Frustrating spins 3/2 on a 7-site fragment of the face-centred cubic lattice

All 7 sites have spin s = 3/2. H = Σ J Sᵢ·Sⱼ over 8 bonds:
J = 2 on 2–5, 5–6, 6–7
J = 1 on 1–2, 3–5, 4–5
J = x on 3–6, 4–6
As x rises from 0, bound the first point x* at which the ground state's total spin changes.

Bounds are rounded outwards (lower ones down, upper ones up), and the intercepts and slopes of the states' lines are rounded up. Percentages come from the printed bounds.

Write H = A + xB. For x ≤ 0, Lieb–Mattis applies to the sublattices {1,5,7} and {2,3,4,6}, of spins 3×3/2 = 9/2 and 4×3/2 = 6, so S = 3/2. Let E be the lowest energy with S = 3/2, and F that of the other 10 sectors. Certified diagonalization (0.2 s) gives, at x = 0:
S | multiplets | energy ≥ | slope ⟨B⟩ ≤
1/2 | 210 | −23.573 | 2.648
3/2 | 364 | −24.885 | 3.867
5/2 | 426 | −24.206 | 3.640
7/2 | 400 | −23.108 | 3.257
9/2 | 315 | −21.459 | 2.877
The 6 sectors left out have energy ≥ −19.041.

Split B into solvable pieces, with S(…) summing spins:
  S₆·S(3,4) ≥ −(3/2)×(3 + 1) = −6
So B ≥ −6. By Weyl, F ≥ −24.206 − 6x while E's state at x = 0 gives E ≤ −24.884 + 3.867x, so x* ≥ 0.678/9.867 ≥ 0.0687.

E and F are concave, so they lie above their chords and below their states' lines ⟨A⟩ + x⟨B⟩. The spin holds while one of E's lines is under F's chords, and has changed once one of F's lines is under E's chords. A coarse scan first finds the spin changed at x = 1, so start there.
x = 1: E ≥ −23.048 with line −20.998 − 2.048x, and F ≥ −23.056 (S = 5/2) with line −20.606 − 2.449x.
  −24.884 + 3.867x minus F's chord is −0.678 at 0 and 2.039 at 1, so x* ≥ 1×0.678/2.717 ≥ 0.24.
  −20.606 − 2.449x minus E's chord is 4.279 at 0 and −0.007 at 1, so x* ≤ 1×4.279/4.286 ≤ 1.00.
x = 0.5: E ≥ −23.203 with line −24.448 + 2.492x, and F ≥ −22.775 (S = 5/2) with line −23.56 + 1.573x.
  [0, 0.5] is safe: at worst, where two of E's lines meet at 0.436/1.375, −23.657 < −23.299.
  −24.448 + 2.492x minus F's chord is −0.427 at 0.5 and 1.1 at 1, so x* ≥ 0.5 + 0.5×0.427/1.527 ≥ 0.63.
x = 0.8: E ≥ −22.815 with line −22.677 − 0.171x, and F ≥ −22.696 (S = 5/2) with line −21.842 − 1.066x.
  [0.5, 0.8] is safe: at worst, where two of E's lines meet at 1.771/2.663, −22.790 < −22.732.
  −22.677 − 0.171x minus F's chord is −0.1178 at 0.8 and 0.208 at 1, so x* ≥ 0.8 + 0.2×0.1178/0.3258 ≥ 0.87.
x = 0.9: E ≥ −22.884 with line −21.811 − 1.191x, and F ≥ −22.841 (S = 5/2) with line −21.196 − 1.826x.
  [0.8, 0.9] is safe: at worst, at 0.9, −22.882 < −22.841.
  −21.811 − 1.191x minus F's chord is −0.0419 at 0.9 and 0.054 at 1, so x* ≥ 0.9 + 0.1×0.0419/0.0959 ≥ 0.943.
  −20.606 − 2.449x minus E's chord is 0.0739 at 0.9 and −0.007 at 1, so x* ≤ 0.9 + 0.1×0.0739/0.0809 ≤ 0.992.
x = 0.97: E ≥ −22.9893 with line −21.2316 − 1.8118x, and F ≥ −22.9849 (S = 5/2) with line −20.7763 − 2.2768x.
  [0.9, 0.97] is safe: at worst, at 0.97, −22.989 < −22.985.
  −21.2316 − 1.8118x minus F's chord is −0.004146 at 0.97 and 0.0126 at 1, so x* ≥ 0.97 + 0.03×0.004146/0.016746 ≥ 0.9774.
  −20.7763 − 2.2768x minus E's chord is 0.004504 at 0.97 and −0.0051 at 1, so x* ≤ 0.97 + 0.03×0.004504/0.009604 ≤ 0.9841.
x = 0.987: E ≥ −23.0212 with line −21.0982 − 1.9482x, and F ≥ −23.0245 (S = 5/2) with line −20.679 − 2.3762x.
  −21.0982 − 1.9482x minus F's chord is −0.003054 at 0.97 and 0.0034266 at 0.987, so x* ≥ 0.97 + 0.017×0.003054/0.0064806 ≥ 0.9780.
  −20.679 − 2.3762x minus E's chord is 0.005386 at 0.97 and −0.0031094 at 0.987, so x* ≤ 0.97 + 0.017×0.005386/0.0084954 ≤ 0.9808.

So 0.9780 ≤ x* ≤ 0.9808. The width is 0.29% of the lower end, and Weyl's bound reached 7.0% of that end. To first order in x, S = 1/2 would cross at (−23.573 + 24.885)/(3.867 − 2.648) ≈ 1.08. Classical spins start to cant near 0.500. Further diagonalization finds a ground state with S = 5/2 at x = 0.983, 1, 1.5 and 2; S = 3/2 at x = 3, 5 and 10.